Confining the equilibrium size of ¹A₁ in two electrons on charges 1, 3/4 and 1 (isosceles triangle with apex angle 90°)

Two electrons move in the continuum around fixed point charges: X(1) and X(3) are each a distance R from X(2), at an angle of 90°. In atomic units Ĥ = h₁ + h₂ + 1/r₁₂ + C/R, with h = −∇²/2 − 1/r_X(1) − (3/4)/r_X(2) − 1/r_X(3). Here C/R is the centres' exact repulsion, so C is 2·(3/4)/1 + 1/1.414 ≈ 2.207. The point group is C2v, with X(1) at (0, 0.71, −0.19)R, X(2) at (0, 0, 0.51)R and X(3) at (0, −0.71, −0.19)R. E(R) is the lowest level in ¹A₁ (totally symmetric). Where is its minimum, with the shape held fixed?

Bounds are rounded outwards (lower ones down, upper ones up), C is rounded down in the bound for small R, and each chord's constant term comes from its rounded slope. Gaps and percentages come from the printed numbers, and the gaps are rounded up.

At each size, h is replaced by certified lower bounds on its levels, and 1/r₁₂ by the smaller (Q r₁₂ Q)⁻¹ on a set Q of orbital pairs. That is Bazley's lower bound on E, and it also gives a ρ below the next level. A normalized ψ of K correlated Gaussians gives the upper bound λ, with residual r = (Ĥ − λ)ψ. For a shift c that makes Ĥ + c positive, (Ĥ − E)(Ĥ − ρ)/(Ĥ + c) ≥ 0. This weighted form of Temple's inequality puts E within the gap μ(ρ + c)/(ρ − λ) of λ, for a certified μ ≥ ⟨r|(Ĥ + c)⁻¹|r⟩, rounded up far enough to cover the rounding of λ. An uncertified scan with a small basis locates the well and guides the choice of sizes. At R = 1.48, where ρ = −0.553 and c = 3.609:

K | λ | weighted gap
8 | −1.2052 | 0.0129·3.056/0.6522 ≤ 0.0605
16 | −1.2098 | 0.00247·3.056/0.6568 ≤ 0.0115
32 | −1.21072 | 0.000439·3.056/0.65772 ≤ 0.00204
64 | −1.210873 | 4.96×10⁻⁵·3.056/0.657873 ≤ 0.000231
128 | −1.2108896 | 6.18×10⁻⁶·3.056/0.6578896 ≤ 0.0000288
256 | −1.21089165 | 7.07×10⁻⁷·3.056/0.65789165 ≤ 0.00000329

The well's lowest upper bound is U = −1.21089165, at R = 1.48. Other sizes, each with its own c, can do with fewer Gaussians where they lie well above that:

R | Bazley | ρ | K | λ | weighted gap | best lower bound L | seconds
0.8 | −0.9557 | 0.083 | 16 | −0.91650 | 0.00199·4.925/0.99950 ≤ 0.00981 | −0.92631 | 5.6
1.25 | −1.2212 | −0.446 | 32 | −1.19427 | 0.000426·3.289/0.74827 ≤ 0.00188 | −1.19615 | 6.1
1.42 | −1.2322 | −0.530 | 128 | −1.2099743 | 4.87×10⁻⁶·3.016/0.6799743 ≤ 0.0000217 | −1.2099960 | 15
1.465 | −1.2323 | −0.548 | 256 | −1.21083395 | 6.48×10⁻⁷·3.046/0.66283395 ≤ 0.00000298 | −1.21083693 | 46
1.4755 | −1.2320 | −0.552 | 256 | −1.21088558 | 6.37×10⁻⁷·3.053/0.65888558 ≤ 0.00000296 | −1.21088854 | 48
1.48 | −1.2320 | −0.553 | 256 | −1.21089165 | 7.07×10⁻⁷·3.056/0.65789165 ≤ 0.00000329 | −1.21089494 | 54
1.486 | −1.2319 | −0.555 | 256 | −1.21088520 | 6.65×10⁻⁷·3.06/0.65588520 ≤ 0.00000311 | −1.21088831 | 60
1.498 | −1.2317 | −0.559 | 256 | −1.21082357 | 5.82×10⁻⁷·2.868/0.65182357 ≤ 0.00000257 | −1.21082614 | 55
1.545 | −1.2297 | −0.574 | 128 | −1.2100005 | 4.97×10⁻⁶·2.898/0.6360005 ≤ 0.0000227 | −1.2100232 | 14
1.73 | −1.2168 | −0.623 | 64 | −1.199953 | 5.24×10⁻⁵·2.802/0.576953 ≤ 0.000255 | −1.200208 | 7.9
2.5 | −1.1294 | −0.754 | 16 | −1.1194 | 0.00296·2.304/0.3654 ≤ 0.0187 | −1.1294 | 5.5
5 | −1.0084 | −0.839 | 8 | −1.0056 | 0.00337·2.38/0.1666 ≤ 0.0482 | −1.0084 | 3.7
11 | −1.0024 | −0.808 | 8 | −0.99990 | 0.000663·2.632/0.19190 ≤ 0.00910 | −1.0024 | 4.0
23 | −1.0001 | −0.794 | 8 | −0.99974 | 0.000654·2.751/0.20574 ≤ 0.00875 | −1.0001 | 12

Scaling lengths by R turns R²Ĥ into a kinetic energy plus R times a fixed potential, so R²E is concave and lies above its chords. Between sizes a and b, R²(E − U) is therefore at least its own chord less |U|(R − a)(b − R). Give each size with L > U the reach w = R√((L − U)/|U|), rounded down. By Cauchy–Schwarz, E stays above U between two sizes whose reaches add up to more than the step between them:

R | L − U | w | w + next w, against the step
0.8 | 0.28458165 | 0.387 | 0.524 > 0.45
1.25 | 0.01474165 | 0.137 | 0.1756 > 0.17
1.42 | 0.00089565 | 0.0386 | 0.04844 > 0.045
1.465 | 0.00005472 | 0.00984 | 0.0122 > 0.0105
1.4755 | 0.00000311 | 0.00236 | —
1.48 | −0.00000329 | no reach | —
1.486 | 0.00000334 | 0.00246 | 0.01346 > 0.012
1.498 | 0.00006551 | 0.011 | 0.0523 > 0.047
1.545 | 0.00086845 | 0.0413 | 0.2033 > 0.185
1.73 | 0.01068365 | 0.162 | 0.81 > 0.77
2.5 | 0.08149165 | 0.648 | 2.688 > 2.5
5 | 0.20249165 | 2.04 | 6.6 > 6
11 | 0.20849165 | 4.56 | 14.15 > 12
23 | 0.21079165 | 9.59 | —

For small R, uniting the centres and dropping the electrons' repulsion (1s², charge 11/4) gives E ≥ −7.5625 + 2.2071/R, which is at least −0.21 up to R = 0.3. Its reach there is 0.272, and 0.659 > 0.5 joins it to R = 0.8. For large R, the lowest level of h is above −0.5635 at R = 23 and never falls on stretching (Lieb and Simon), so from there on E ≥ −1.1270 > U. Over all R, then, E is lowest between R = 1.4755 and 1.486 (±0.35%). The chords there, rounded down to R²E ≥ 2.64886227 − 3.58189632R and 2.65948574 − 3.58907434R, keep E above −1.2108955 and −1.2108972, so that minimum is in [−1.2108972, −1.21089165]. The minimum is between 0.21089165 and 0.2108972 below separated centres with one 1s electron on a charge 1 and one 1s electron on another charge 1 (−1/2 − 1/2 = −1), a depth known to ±0.0013%. Other ways of breaking up, or of changing shape, may lie lower. Bazley's bounds alone first exceed U at R = 0.8 and 2.5, going outwards.